Weighted clusters for the spin-1/2 XY model in a field on the frustrated bilayer honeycomb lattice, J = (1, 1, 0.5), Δ = 0, h = 0.4

Spins 1/2 sit on the infinite frustrated bilayer honeycomb lattice. Its 2D cell has four sites (A1 to A4), and A4(−1,0) is A4 shifted by (−1,0) cells. Each cell's 14 bonds form three symmetry classes:
class 1, J₁ = 1: A1–A4, A1–A4(−1,0), A1–A4(0,−1), A2–A3, A2–A3(1,0), A2–A3(0,1) (in a layer, making separate nets)
class 2, J₂ = 1: A1–A3, A2–A4 (rungs, making dimers)
class 3, J₃ = 0.5: A1–A2, A1–A2(−1,0), A1–A2(0,−1), A3–A4, A3–A4(−1,0), A3–A4(0,−1) (diagonals between the layers, making separate nets)
H = Σ J (SˣᵢSˣⱼ + SʸᵢSʸⱼ + Δ SᶻᵢSᶻⱼ) − h Σ Sᶻᵢ counts each bond once, with Δ = 0, h = 0.4 and ħ = 1. Bound the ground-state energy per site, e.

Bounds are rounded outwards (lower ones down, upper ones up). Gaps and percentages come from the printed numbers.

Let t₁, t₂, t₃ be the means of ⟨SˣSˣ + SʸSʸ⟩ over each class, z₁, z₂, z₃ those of ⟨SᶻSᶻ⟩ over each class and m that of ⟨Sᶻ⟩ over the sites. Then e = 1.5 t₁ + 0.5 t₂ + 0.75 t₃ − 0.4 m. Let each bond take the field (4/55)|J| from each end. One bond splits by its total Sᶻ, with levels −0.5, 0.5, −4/55, 4/55 in classes 1 and 2; −0.25, 0.25, −2/55, 2/55 in class 3. Term by term, e ≥ −2 × 0.5 − (3/2) × 0.25 = −1.3750.

Any state bounds e from above. These repeat a unit along the given cell vectors, perhaps with commuting or disjoint gates on top, so that interval arithmetic can evaluate them on the infinite lattice.
optimized unit | repeated by | e ≤
four unentangled spins | (1,0) (0,1) | −0.4603
four spins with 14 commuting gates exp(−iθSᶻSᶻ), one a bond, in local axes | (1,0) (0,1) | −0.4970
one 16-site cluster | (2,−2) (1,1) | −0.4888
one 12-site cluster joined by three 4-site gates | (1,1) (1,−2) | −0.4995

For Anderson's cluster bound, spread one cell's total couplings, 6 for t₁, 2 for t₂, 3 for t₃, 0 for z₁, 0 for z₂, 0 for z₃ and −1.6 for m, over the matching terms in a cluster, to make an operator W. Averaged over its symmetry copies, ⟨W⟩ = 4e in the ground state, so e ≥ λ/4 for its lowest eigenvalue λ. The weights can be tuned, and other terms added with weights that cancel over equivalent places, since neither changes that average. These are six of 45 clusters tried with tuned weights, each the best trade-off of bound and simplicity in its size range, except II, picked as a weaker contrast:
I, a triangle with two of its nine neighbours: A1, A2, A3, A3(1,0), A3(0,1)
II, A1 with four of its seven neighbours: A1, A3, A4, A4(−1,0), A4(0,−1)
III, A1 with six of its seven neighbours: A1, A4, A4(−1,0), A4(0,−1), A2, A2(−1,0), A2(0,−1)
IV, a triangle with six of its nine neighbours: A1, A2, A3, A2(−1,0), A2(0,−1), A3(1,0), A3(0,1), A1(1,0), A1(0,1)
V, a tetrahedron with its eight neighbours: A1, A2, A3, A4, A1(1,0), A1(0,1), A2(−1,0), A2(0,−1), A3(1,0), A3(0,1), A4(−1,0), A4(0,−1)
VI, A1 with its seven neighbours and six further sites: A1, A3, A4, A4(−1,0), A4(0,−1), A2, A2(−1,0), A2(0,−1), A1(1,0), A1(−1,0), A1(0,1), A1(0,−1), A1(1,−1), A1(−1,1)

The table has certified lower bounds on e, with the number of free weights in brackets. The gap is from a row's best bound to the best trial state's energy, relative to that energy's magnitude, 0.4995.
cluster | sites | bonds by class | equal weights | tuned weights | added pair terms | added three-site terms | gap | seconds
I | 5 | 3+1+1 | −0.6693 | −0.5831 (5) | −0.5770 (7) | −0.5766 (12) | 15% | 0.3
II | 5 | 3+1+3 | −0.6303 | −0.6242 (2) | none free | none free | 25% | 0.2
III | 7 | 3+3+3 | −0.6071 | −0.5535 (2) | −0.5529 (4) | −0.5507 (13) | 10% | 0.6
IV | 9 | 5+3+5 | −0.6299 | −0.5416 (15) | −0.5334 (29) | −0.5321 (129) | 6.5% | 15
V | 12 | 10+6+10 | −0.5569 | −0.5279 (7) | −0.5271 (11) | −0.5269 (48) | 5.5% | 13
VI | 14 | 12+4+12 | −0.5551 | −0.5246 (14) | −0.5213 (24) | not run | 4.4% | 39
On VI, tuned weights close 55% of the gap from −0.5551 and added pair terms 5.9%.

Number the sites of III from 1 to 7. Each row's terms share its weight evenly.
for | terms | equal weight | mean in a ground state of that W | tuned weight
t₁ | 1–2, 1–3, 1–4 | 6 | −0.319 | 6
t₂ | 2–5, 3–6, 4–7 | 2 | 0.085 | 2
t₃ | 1–5, 1–6, 1–7 | 3 | −0.115 | 3
z₁ | 1–2, 1–3, 1–4 | 0 | −0.072 | 0
z₂ | 2–5, 3–6, 4–7 | 0 | 0.020 | 0
z₃ | 1–5, 1–6, 1–7 | 0 | −0.017 | 0
m | 1 | −8/35 | −0.012 | −1
m | 2, 3, 4 | −24/35 | 0.038 | −0.5
m | 5, 6, 7 | −24/35 | 0.466 | −0.1
Equal weights let m be −0.012 on site 1 but 0.466 on the equivalent site 5. Tuning gives these two terms the weights −1.0 and −0.033, and both means become 0.071 in a mixture of the tuned W's lowest states. For total Sᶻ = −3/2, −1/2, 1/2, 3/2, 5/2, W's lowest levels are −2.0779, −2.1805, −2.2142, −2.1923, −2.0675, and no other sector goes below the least of them. With these rounded weights, interval Cholesky factorization proves W ≥ −2.2142, so e ≥ −0.5536. The table's −0.5535 comes from a separate certificate, with the weights tuned to seven decimals.

That optimum still tells apart operators that the lattice makes equivalent. Added terms equalize the set below, the best of up to four tried, using one of the two further free weights.
added terms | mean beforehand | weight
SˣSˣ + SʸSʸ on 2–3, 2–4, 3–4 | 0.295 | −0.166
SˣSˣ + SʸSʸ on 5–6, 5–7, 6–7 | 0.313 | 0.166
The nine earlier weights are now 6, 2, 3, 0, 0, 0, −1.004, −0.544, −0.052. With this rounding, W ≥ −2.2114, so e ≥ −0.5529, a gain of 0.0007.

The best lower bound is the table's entry for VI with added pair terms, whose certificate isn't printed. So −0.5213 ≤ e ≤ −0.4995, which is 0.0392 to 0.0610 below the unentangled state's −0.4603. Diagonalizing 16 sites with periods (2,−2) (1,1) gives an uncertified −0.5173.
uncertified mean | optimum of cluster VI | best trial state | difference × coefficient in e
t₁ | −0.2789 | −0.2647 | 0.0213
t₂ | 0.2119 | 0.2079 | −0.0020
t₃ | −0.2364 | −0.2253 | 0.0083
z₁ | −0.0439 | −0.0326 | 0.0000
z₂ | 0.0241 | 0.0296 | 0.0000
z₃ | −0.0144 | −0.0047 | 0.0000
m | 0.0791 | 0.0935 | −0.0058
The last column adds up to 0.0218, which is cluster VI's gap.

Retuning cluster V, without added terms, at other values of h gives these bounds, beside some of its uncertified means:
h | e ≥ | m
0 | −0.5105 | 0.00
0.2 | −0.5138 | 0.05
0.6 | −0.5501 | 0.14
0.8 | −0.5824 | 0.17
1.2 | −0.6750 | 0.28
Used as a trial state at another h, the original ground state has energy e + (−m)(h − 0.4), which can't be below that row's bound. Since e ≤ −0.4995, h = 0.8 gives m ≤ (−0.5824 + 0.4995)/(−0.4) ≤ 0.208 and h = 0 gives m ≥ (−0.5105 + 0.4995)/0.4 ≥ −0.028.